A lower bound from overlapping impurity models for a 12-site piece of the triangular lattice in the Hubbard model

The sites, with one orbital each, lie on a triangular grid:

   1
 2   3   4   5
       6       7
         8   9  10  11
                  12

The 16 nearest-neighbour bonds are 1–2–3–4–5, 8–9–10–11–12, 1–3, 3–6, 4–6, 5–7, 6–8, 7–9, 7–10 and 10–12. The Hamiltonian is H = −t Σ hᵢⱼ + U Σ nᵢ↑nᵢ↓, where hᵢⱼ = Σσ (c†ᵢσ cⱼσ + h.c.) hops along a bond. Here t = −1 and U = 4, so energies are in units of |t|.

We bound E₀, the lowest energy of this finite lattice model with eight electrons, by writing H as small impurity models plus free electrons.

Bounds are rounded outwards (lower ones down, upper ones up). Gaps and their percentages come from the printed numbers.

The one-electron levels are −2, −1.842, −1.562, −1 (three times), −0.507, 1 (twice), 1.507, 2.562 and 2.842, so eight free electrons leave an open shell, with two in the three orbitals at −1. The best determinant found, with Sᶻ = 2, gives −9.228 and a Lanczos vector of spin 0 over 245,025 determinants gives E₀ ≤ −9.970. The difference, 0.742, serves as the correlation energy.

Let P be the spin-summed density matrix of free electrons at a temperature τ. For τ = 1, the best of seven tried for single sites, the chemical potential is −1.16 and the occupations, each rounded from its full value, are 1.40, 1.33, 1.20, 0.92 (×3), 0.69, 0.21 (×2), 0.13, 0.05 and 0.04. In P, site i is tied to just one other orbital, its bath fᵢ ∝ Σ Pᵢⱼcⱼ over j ≠ i. Since 4n↑n↓ = 2(n − 1)² + 2(n − 1), we take from H, for each site, the two-orbital piece 2(nᵢ − 1)² − vΣσ(c†ᵢσfᵢσ + h.c.) + a(nᵢ − 1) + b(Σσ f†ᵢσfᵢσ − 1), with fᵢ normalized. What remains has no interaction, and the lowest energies of all the parts add up to a lower bound, although the fᵢ overlap. A piece's lowest energy is taken over all electron numbers. Below, fᵢ is row i of 100P, rounded and without its smallest entries, for the first of the equivalent sites; v, a and b are tuned; and the slack is the piece's mean in the symmetry-averaged trial state less its bound.

sites | fᵢ ∝ | v | a | b | energy ≥ | slack
1, 2, 11, 12 | −29c₂ − 28c₃ + 7c₄ + 7c₆ | 0.4 | 1.96 | 0.21 | −0.5041 | 0.033
3, 10 | −28c₁ − 28c₂ − 28c₄ − 28c₆ + 6c₅ + 6c₈ | 0.89 | 1.84 | 0.59 | −1.1808 | 0.091
4, 6, 7, 9 | −34c₅ − 28c₃ − 28c₆ + 7c₁ + 7c₂ + 6c₈ + 5c₇ | 0.75 | 2.05 | 0.45 | −1.0299 | 0.075
5, 8 | −34c₄ − 34c₇ + 6c₃ + 6c₆ + 6c₉ + 6c₁₀ | 0.66 | 2.11 | 0.36 | −0.9267 | 0.086

The 12 pieces add up to at least −10.351. H's one-body matrix less theirs has eigenvalues e = −2.8685, −2.6805, −2.5081, −2.5036 (twice), −2.5033, −2.5007, −2.4915, −2.4900, −2.2335, −1.6664 and −1.5303, and the remainder is Σ e(n − 1) over those orbitals, plus (U/2)(8 − 12) = −8. With 8 electrons Σ e(n − 1) is at least 7.358, so E₀ ≥ −8 + 7.358 − 10.351 = −10.993. The 12 pieces' slacks add up to 0.786, which is 77% of the 1.023 between this and the upper bound.

With P unrounded, τ sets how far the baths reach. A piece can also be a bond with its baths (orthogonalized to it and each other), any one-body terms and tuned shares of U. Each bound is found and verified in about 0.1 s for sites and 0.6 s for bonds, and gaps are shares of the correlation energy.

τ | neighbours' share of Σ Pᵢⱼ², i ≠ j | E₀ ≥ from 12 sites | gap | E₀ ≥ from 16 bonds | gap
0.1 | 74% | −11.616 | 222% | −10.838 | 117%
0.2 | 76% | −11.546 | 212% | −10.776 | 109%
0.3 | 81% | −11.448 | 199% | −10.703 | 99%
0.5 | 88% | −11.221 | 169% | −10.645 | 91%
0.7 | 92% | −11.043 | 145% | −10.653 | 92%
1 | 95% | −10.962 | 134% | −10.677 | 95%
2 | 99% | −11.011 | 140% | −10.708 | 99%

At τ = 0.5, the 22 connected triples with their baths (up to six orbitals, 18 s) give E₀ ≥ −10.359, a gap of 52%. Without baths, the bounds and gaps are −12.797 (381%) for sites, −12.326 (318%) for bonds, −11.711 (235%) for triples and −11.145 (158%) for connected sets of four. At best, −10.359 ≤ E₀ ≤ −9.970. At other U, the best of those temperatures give:

U | best determinant | E₀ ≤ | τ | E₀ ≥ from sites | gap | τ | E₀ ≥ from bonds | gap
0.5 | −12.2238 | −12.2522 | 1 | −12.4327 | 636% | 0.1 | −12.3051 | 186%
1 | −11.656 | −11.766 | 1 | −12.098 | 302% | 0.1 | −11.904 | 125%
2 | −10.580 | −10.981 | 1 | −11.555 | 143% | 0.3 | −11.313 | 83%
8 | −8.250 | −9.154 | 2 | −10.624 | 163% | 1 | −10.052 | 99%